CH₃⁸⁺ as a butterfly: a lower bound from the local energy, built term by term

An electron moves around these fixed nuclei, with positions (x, y, z) in bohr:
  1: charge 6 at (0, 0.004, −0.002)
  2: charge 1 at (0, −0.396, −0.002)
  3: charge 1 at (0.3, −0.196, 0.178)
  4: charge 1 at (−0.3, −0.196, 0.178)
E is the ground-state energy. In atomic units, without the constant repulsion between the nuclei, H = −∇²/2 + V, where V is the sum over the nuclei of −(charge)/(distance from the nucleus). Write Δ for ∇².
A variational calculation with many Gaussians gives E ≈ −25.463 (computed). The task is to prove a lower bound without a basis set.

Terms that are alike share a coefficient, and are written as sums:
  Σ is over all the nuclei
  Σ_A is over nucleus 1
  Σ_B is over nucleus 2
  Σ_C is over nuclei 3 and 4
  Σ_K is over the pair (1, 2), 0.40 apart
  Σ_L is over the pairs (1, 3) and (1, 4), 0.40 apart
  Σ_M is over the pairs (2, 3) and (2, 4), 0.40 apart
  Σ_T is over the triples (1, 2, 3) and (1, 2, 4)
Inside a sum, a, b and d are the electron's distances from the first, second and third nucleus. So |∇a| = 1 and Δa = 2/a, and c = ∇a·∇b is the cosine of the angle between the directions to the two nuclei. Also r² = x² + y² + z².

The local energy of φ = exp(−S) is
  W = Hφ/φ = V + ΔS/2 − |∇S|²/2.
For any state ψ, integration by parts gives ⟨ψ|H − W|ψ⟩ = ∫|∇ψ − ψ∇φ/φ|²/2 ≥ 0, so E ≥ inf W (Barta's inequality). Here S must be finite inside the region. It may have cusps, but no kink across a surface, which would add a delta function to W. W is concave in the coefficients of S, so optimizing them is a convex problem with one constraint for each configuration, and only a few constraints are active. Adding a multiple of f to S changes W at the rate Δf/2 − ∇S·∇f. It can raise the best bound by at most its coefficient times the sum of these rates, weighted by the active constraints' Lagrange multipliers. Limits are for ε → 0⁺. Where W diverges, the constraint is that its leading coefficient is not negative, and the rates are those of that coefficient. The rates use the printed coefficients. Multipliers and optimized values are only computed. The multipliers add up to 1, apart from those where W diverges, and negligible ones are left out. “Proved” means that W ≥ the bound was verified for all configurations by interval arithmetic on boxes, with 1/r as a coordinate far away, and with each pole bounded through its coefficient. Proved bounds are rounded down, and the gaps and their percentages come from the bounds and E as printed.

Start with S = α Σ_A(a) + β Σ_B(a) + γ Σ_C(a), a product of orbitals on all the nuclei. W's poles at the nuclei must not be negative, so α ≥ 6, β ≥ 1 and γ ≥ 1. But far away all the ∇a are parallel, so |∇S|² tends to at least 81, and the best bound is only −81/2. S needs each cusp only near its own nucleus.

Each new term comes from a scan of simple ones, with additive constants sized from the variational calculation. Every candidate in turn is added, with all the coefficients roughly optimized, and one is picked by how close its bound comes to the computed E, with a penalty for a long formula. The other candidates shown are sampled afterwards, favouring those that gain, but leaving out any that beat it or nearly tie. Pairs of the candidates shown are tried too, though some may be skipped. A pair is kept only if it looks clearly better than those tried that include the term picked and have no tiny coefficient. The search also tries dropping a term that it added earlier. These tries are reported only when they are adopted.

Round 1. About 320 candidates are tried for a term δf, including these:
  f = Σ_C(1/(0.01 + a²)), Δf = Σ_C(8a²/(0.01 + a²)³ − 6/(0.01 + a²)²).
  f = x²/√(0.05 + r²), Δf = −7x²/((0.05 + r²)√(0.05 + r²)) + 3r²x²/((0.05 + r²)²√(0.05 + r²)) + 2/√(0.05 + r²).
  f = z²/(0.01 + r²)², Δf = 2/(0.01 + r²)² − 28z²/(0.01 + r²)³ + 24r²z²/(0.01 + r²)⁴.
  f = ln(Σ(1/(0.5 + a)⁴)), for which, with m for the sum, ∇m = Σ((−4/(0.5 + a)⁵)∇a), Δm = Σ(20/(0.5 + a)⁶ − 8/(a(0.5 + a)⁵)) and Δf = Δm/m − |∇m|²/m².
  f = ln(10 Σ_A(exp(−3a)) + Σ_B(exp(−3a)) + Σ_C(exp(−3a))).
  f = Σ_L(1/(0.1 + ab)), Δf = Σ_L(−2a/(b(0.1 + ab)²) − 2b/(a(0.1 + ab)²) − 2c/(0.1 + ab)² + 2a²/(0.1 + ab)³ + 2b²/(0.1 + ab)³ + 4abc/(0.1 + ab)³).
  f = Σ_K(a/(0.2 + b)), Δf = Σ_K(2/(a(0.2 + b)) − 2a/(b(0.2 + b)²) − 2c/(0.2 + b)² + 2a/(0.2 + b)³).
With all the coefficients optimized again:
  f | best δ | bound
  Σ_C(1/(0.01 + a²)) | no gain (meaning under about 1% of what is left to gain)
  x²/√(0.05 + r²) | no gain
  z²/(0.01 + r²)² | no gain
  ln(Σ(1/(0.5 + a)⁴)) | −0.21 | −27.1
  ln(10 Σ_A(exp(−3a)) + Σ_B(exp(−3a)) + Σ_C(exp(−3a))) | −1.5 | −25.9
  Σ_L(1/(0.1 + ab)) | −0.037 | −31.8
  Σ_K(a/(0.2 + b)) | −0.38 | −34.4
Keep ln(10 Σ_A(exp(−3a)) + Σ_B(exp(−3a)) + Σ_C(exp(−3a))), so that S = α Σ_A(a) + β Σ_B(a) + γ Σ_C(a) + δ ln(10 Σ_A(exp(−3a)) + Σ_B(exp(−3a)) + Σ_C(exp(−3a))).
With δ = −1.5, γ = 0.053, β = 0.05 and α = 1.96, E ≥ −25.91 is proved, which leaves a gap of 0.45 to the computed E.
At the optimum, the active constraints are:
  (1) (0, −0.035, 0.207), 0.21 from nucleus 1: multiplier 0.48
  (2) (0, 0.027, −0.127), 0.13 from nucleus 1: multiplier 0.47
  (3) (0, −0.46, 0), 0.064 from nucleus 2: multiplier 0.05

Round 2. About 310 candidates are tried for a term ηf, including these:
  f = Σ_M((a − b)²/(a + b)²), Δf = Σ_M(4(a − b)/(a(a + b)²) − 4(a − b)/(b(a + b)²) + 4(1 − c)/(a + b)² − 4(a − b)²/(a(a + b)³) − 4(a − b)²/(b(a + b)³) + 12(1 + c)(a − b)²/(a + b)⁴).
  f = Σ_L(ln(a + b)), Δf = Σ_L(2/(a(a + b)) + 2/(b(a + b)) − 2(1 + c)/(a + b)²).
  f = Σ_T(ln(a + b + d)).
  f = x²y²/(0.1 + r²)², Δf = 2x²/(0.1 + r²)² + 2y²/(0.1 + r²)² − 44x²y²/(0.1 + r²)³ + 24r²x²y²/(0.1 + r²)⁴.
  f = Σ_M(ab/(0.5 + a + b)), Δf = Σ_M(2a/(b(0.5 + a + b)) + 2b/(a(0.5 + a + b)) + 2c/(0.5 + a + b) − 2a(2 + c)/(0.5 + a + b)² − 2b(2 + c)/(0.5 + a + b)² + 4ab(1 + c)/(0.5 + a + b)³).
  f = x²y²/(0.05 + r²)², Δf = 2x²/(0.05 + r²)² + 2y²/(0.05 + r²)² − 44x²y²/(0.05 + r²)³ + 24r²x²y²/(0.05 + r²)⁴.
With all the coefficients optimized again:
  f | rates at (1), (2), (3) | weighted sum | best η | bound
  Σ_M((a − b)²/(a + b)²) | 2.5, 1.5, −50 | −0.60 | no gain
  Σ_L(ln(a + b)) | −0.84, −13, −17 | −7.4 | −0.038 | −25.69
  Σ_T(ln(a + b + d)) | −1.7, −9.7, −0.66 | −5.4 | −0.052 | −25.78
  x²y²/(0.1 + r²)² | 0.059, 0.053, 2.2 | 0.16 | 0.057 | −25.89
  Σ_M(ab/(0.5 + a + b)) | 1.02, −1.59, 7.26 | 0.11 | no gain
  x²y²/(0.05 + r²)² | 0.14, 0.16, 3.1 | 0.30 | no gain
Keep Σ_L(ln(a + b)), so that S = α Σ_A(a) + β Σ_B(a) + γ Σ_C(a) + δ ln(10 Σ_A(exp(−3a)) + Σ_B(exp(−3a)) + Σ_C(exp(−3a))) + η Σ_L(ln(a + b)).
With η = −0.04, δ = −1.55, γ = 0.12, β = 0.07 and α = 1.948, E ≥ −25.7 is proved, which leaves a gap of 0.24.
At the optimum, the active constraints are:
  (1) (0.08, 0, 0.08), 0.11 from nucleus 1: multiplier 0.46
  (2) (0, 0, −0.2), 0.20 from nucleus 1: multiplier 0.37
  (3) (0, −0.53, 0), 0.13 from nucleus 2: multiplier 0.17

Round 3. About 310 candidates are tried for a term ζf, including these:
  f = Σ_K(ln(a² + b²)), Δf = Σ_K(12/(a² + b²) − 4a²/(a² + b²)² − 4b²/(a² + b²)² − 8abc/(a² + b²)²).
  f = Σ_K(1/(0.1 + ab)), Δf = Σ_K(−2a/(b(0.1 + ab)²) − 2b/(a(0.1 + ab)²) − 2c/(0.1 + ab)² + 2a²/(0.1 + ab)³ + 2b²/(0.1 + ab)³ + 4abc/(0.1 + ab)³).
  f = 1/Σ(a), for which, with m for the sum, ∇m = Σ((1)∇a), Δm = Σ(2/a) and Δf = 2|∇m|²/m³ − Δm/m².
  f = Σ_M(ln(0.01 + (a − b)²)), Δf = Σ_M(4(a − b)/(a(0.01 + (a − b)²)) − 4(a − b)/(b(0.01 + (a − b)²)) + 4(1 − c)/(0.01 + (a − b)²) + 8(a − b)²(c − 1)/(0.01 + (a − b)²)²).
  f = Σ_K(ln(a + b)), Δf = Σ_K(2/(a(a + b)) + 2/(b(a + b)) − 2(1 + c)/(a + b)²).
  f = ln(1.5 Σ_A(exp(−5a)) + Σ_B(exp(−5a)) + Σ_C(exp(−5a))).
  f = ln(1.5 Σ_A(exp(−6a)) + Σ_B(exp(−6a)) + Σ_C(exp(−6a))).
With all the coefficients optimized again:
  f | rates at (1), (2), (3) | weighted sum | best ζ | bound
  Σ_K(ln(a² + b²)) | 4.7, −8.3, −19 | −4.1 | −0.0079 | −25.663
  Σ_K(1/(0.1 + ab)) | −4.4, 57, 58 | 29 | 0.00076 | −25.668
  1/Σ(a) | −3.7, 5.1, 6.0 | 1.2 | 0.017 | −25.674
  Σ_M(ln(0.01 + (a − b)²)) | −1.0, −18, −45 | −15 | no gain
  Σ_K(ln(a + b)) | 2.0, −7.0, −9.9 | −3.4 | −0.027 | −25.608
  ln(1.5 Σ_A(exp(−5a)) + Σ_B(exp(−5a)) + Σ_C(exp(−5a))) | −7.98, 10.3, 4.31 | 0.87 | 0.061 | −25.637
  ln(1.5 Σ_A(exp(−6a)) + Σ_B(exp(−6a)) + Σ_C(exp(−6a))) | −8.9, 12, 3.0 | 0.86 | 0.046 | −25.641
Keep Σ_K(ln(a + b)), so that S = α Σ_A(a) + β Σ_B(a) + γ Σ_C(a) + δ ln(10 Σ_A(exp(−3a)) + Σ_B(exp(−3a)) + Σ_C(exp(−3a))) + η Σ_L(ln(a + b)) + ζ Σ_K(ln(a + b)).
With ζ = −0.027, η = −0.03, δ = −1.51, γ = 0.106, β = 0.11 and α = 2.06, E ≥ −25.612 is proved, which leaves a gap of 0.15.
At the optimum, the active constraints are:
  (1) (0, −0.08, 0.06), 0.10 from nucleus 1: multiplier 0.3
  (2) (0, 0.17, −0.04), 0.17 from nucleus 1: multiplier 0.27
  (3) (0, 0.15, 0.12), 0.19 from nucleus 1: multiplier 0.2
  (4) (0, −0.54, 0.01), 0.14 from nucleus 2: multiplier 0.19
  (5) (0, 0.04, −0.19), 0.19 from nucleus 1: multiplier 0.04

Round 4. About 310 candidates are tried for a term κf, including these:
  f = Σ_M(ab/(a + b)), Δf = Σ_M(2a/(b(a + b)) + 2b/(a(a + b)) + 2c/(a + b) − 2a(2 + c)/(a + b)² − 2b(2 + c)/(a + b)² + 4ab(1 + c)/(a + b)³).
  f = ln(Σ_A(exp(−12a)) + Σ_B(exp(−12a)) + 5 Σ_C(exp(−12a))).
  f = x²y²/(0.1 + r²)².
  f = ln(Σ_A(exp(−6a)) + 0.5 Σ_B(exp(−6a)) + Σ_C(exp(−6a))).
  f = x²/(0.1 + r²), Δf = 2/(0.1 + r²) − 14x²/(0.1 + r²)² + 8r²x²/(0.1 + r²)³.
  f = Σ_M((a − b)²), Δf = Σ_M(12 − 4a/b − 4b/a − 4c).
  f = Σ_T(ln(a + b + d)).
With all the coefficients optimized again:
  f | rates at (1), (2), (3), (4), (5) | weighted sum | best κ | bound
  Σ_M(ab/(a + b)) | 5.0, −4.2, −2.7, −0.99, −2.7 | −0.47 | −0.020 | −25.604
  ln(Σ_A(exp(−12a)) + Σ_B(exp(−12a)) + 5 Σ_C(exp(−12a))) | 2.9, 17, 31, 5.9, 24 | 14 | 0.0027 | −25.579
  x²y²/(0.1 + r²)² | 0.53, 1.7, 1.2, 1.9, 0.084 | 1.2 | 0.0045 | −25.605
  ln(Σ_A(exp(−6a)) + 0.5 Σ_B(exp(−6a)) + Σ_C(exp(−6a))) | −14, 9.4, 12, 9.0, 12 | 2.9 | 0.027 | −25.554
  x²/(0.1 + r²) | 9.1, 7.7, 7.3, 2.6, 7.3 | 7.1 | 0.0023 | −25.599
  Σ_M((a − b)²) | 2.8, 0.81, 0.066, −2.9, 0.96 | 0.56 | 0.0082 | −25.607
  Σ_T(ln(a + b + d)) | 40.4, −18.8, −15.5, −17.0, −15.2 | 0.11 | no gain
Keep ln(Σ_A(exp(−6a)) + 0.5 Σ_B(exp(−6a)) + Σ_C(exp(−6a))), so that S = α Σ_A(a) + β Σ_B(a) + γ Σ_C(a) + δ ln(10 Σ_A(exp(−3a)) + Σ_B(exp(−3a)) + Σ_C(exp(−3a))) + η Σ_L(ln(a + b)) + ζ Σ_K(ln(a + b)) + κ ln(Σ_A(exp(−6a)) + 0.5 Σ_B(exp(−6a)) + Σ_C(exp(−6a))).
With κ = 0.027, ζ = −0.032, η = −0.03, δ = −1.672, γ = 0.103, β = 0.107 and α = 1.76, E ≥ −25.559 is proved, which leaves a gap of 0.096.
At the optimum, the active constraints are:
  (1) (0, 0.16, −0.09), 0.18 from nucleus 1: multiplier 0.52
  (2) (0.15, −0.1, 0.1), 0.19 from nucleus 3: multiplier 0.23
  (3) (0, −0.12, 0.03), 0.13 from nucleus 1: multiplier 0.19
  (4) (0, −0.51, −0.02), 0.12 from nucleus 2: multiplier 0.06
  (5) (ε, 0.004, −0.002), on nucleus 1: εW → α − 2.75δ + 4.96η + 2.5ζ − 4.9κ − 6 (to three digits), multiplier 0.46

Round 5. About 290 candidates are tried for a term νf, including these:
  f = Σ_T(ln(a² + b² + d²)).
  f = z/(0.1 + r²)², Δf = 24r²z/(0.1 + r²)⁴ − 20z/(0.1 + r²)³.
  f = Σ_A(ln(0.01 + a²)), Δf = Σ_A(6/(0.01 + a²) − 4a²/(0.01 + a²)²).
  f = ln(30 Σ_A(exp(−12a)) + Σ_B(exp(−12a)) + Σ_C(exp(−12a))).
  f = Σ_K(1/(a + b)), Δf = Σ_K(−2/(a(a + b)²) − 2/(b(a + b)²) + 4(1 + c)/(a + b)³).
  f = x²/(0.01 + r²), Δf = 2/(0.01 + r²) − 14x²/(0.01 + r²)² + 8r²x²/(0.01 + r²)³.
With all the coefficients optimized again:
  f | rates at (1), (2), (3), (4), (5) | weighted sum | best ν | bound
  Σ_T(ln(a² + b² + d²)) | −33, 36, 96, −30, 0 | 7.6 | 0.00080 | −25.549
  z/(0.1 + r²)² | 260, −200, −210, 0.13, 0 | 49 | 0.000056 | −25.551
  Σ_A(ln(0.01 + a²)) | −21, −16, 15, −20, 0 | −13 | −0.0026 | −25.544
  ln(30 Σ_A(exp(−12a)) + Σ_B(exp(−12a)) + Σ_C(exp(−12a))) | 12, 13, −28, −8.8, −12 | −2.1 | −0.0039 | −25.549
  Σ_K(1/(a + b)) | 19, 6.5, −65, 22, −6.2 | −2.5 | −0.014 | −25.534
  x²/(0.01 + r²) | 23, −17, 40, 3.7, 0 | 16 | 0.00059 | −25.546
Keep Σ_K(1/(a + b)), so that S = α Σ_A(a) + β Σ_B(a) + γ Σ_C(a) + δ ln(10 Σ_A(exp(−3a)) + Σ_B(exp(−3a)) + Σ_C(exp(−3a))) + η Σ_L(ln(a + b)) + ζ Σ_K(ln(a + b)) + κ ln(Σ_A(exp(−6a)) + 0.5 Σ_B(exp(−6a)) + Σ_C(exp(−6a))) + ν Σ_K(1/(a + b)).
With ν = −0.014, κ = 0.03, ζ = −0.085, η = −0.028, δ = −1.69, γ = 0.103, β = 0.154 and α = 1.76, E ≥ −25.537 is proved, which leaves a gap of 0.074.

So far, S = 1.76 Σ_A(a) + 0.154 Σ_B(a) + 0.103 Σ_C(a) − 1.69 ln(10 Σ_A(exp(−3a)) + Σ_B(exp(−3a)) + Σ_C(exp(−3a))) − 0.028 Σ_L(ln(a + b)) − 0.085 Σ_K(ln(a + b)) + 0.03 ln(Σ_A(exp(−6a)) + 0.5 Σ_B(exp(−6a)) + Σ_C(exp(−6a))) − 0.014 Σ_K(1/(a + b))
gives E ≥ −25.537. The gap is 0.29% of the binding energy, −E.

The search went further. Those steps are left out, as each gained little or was not proved, but they did lead to a better bound. The best one proved is E ≥ −25.526, which leaves a gap of 0.063, and comes from
  S = 1.7654 Σ_A(a) + 0.153 Σ_B(a) + 0.103 Σ_C(a) − 1.69 ln(10 Σ_A(exp(−3a)) + Σ_B(exp(−3a)) + Σ_C(exp(−3a))) − 0.031 Σ_L(ln(a + b)) − 0.084 Σ_K(ln(a + b)) + 0.03 ln(Σ_A(exp(−6a)) + 0.5 Σ_B(exp(−6a)) + Σ_C(exp(−6a))) − 0.015 Σ_K(1/(a + b)) − 0.0001 Σ_L(1/(a² + b²)).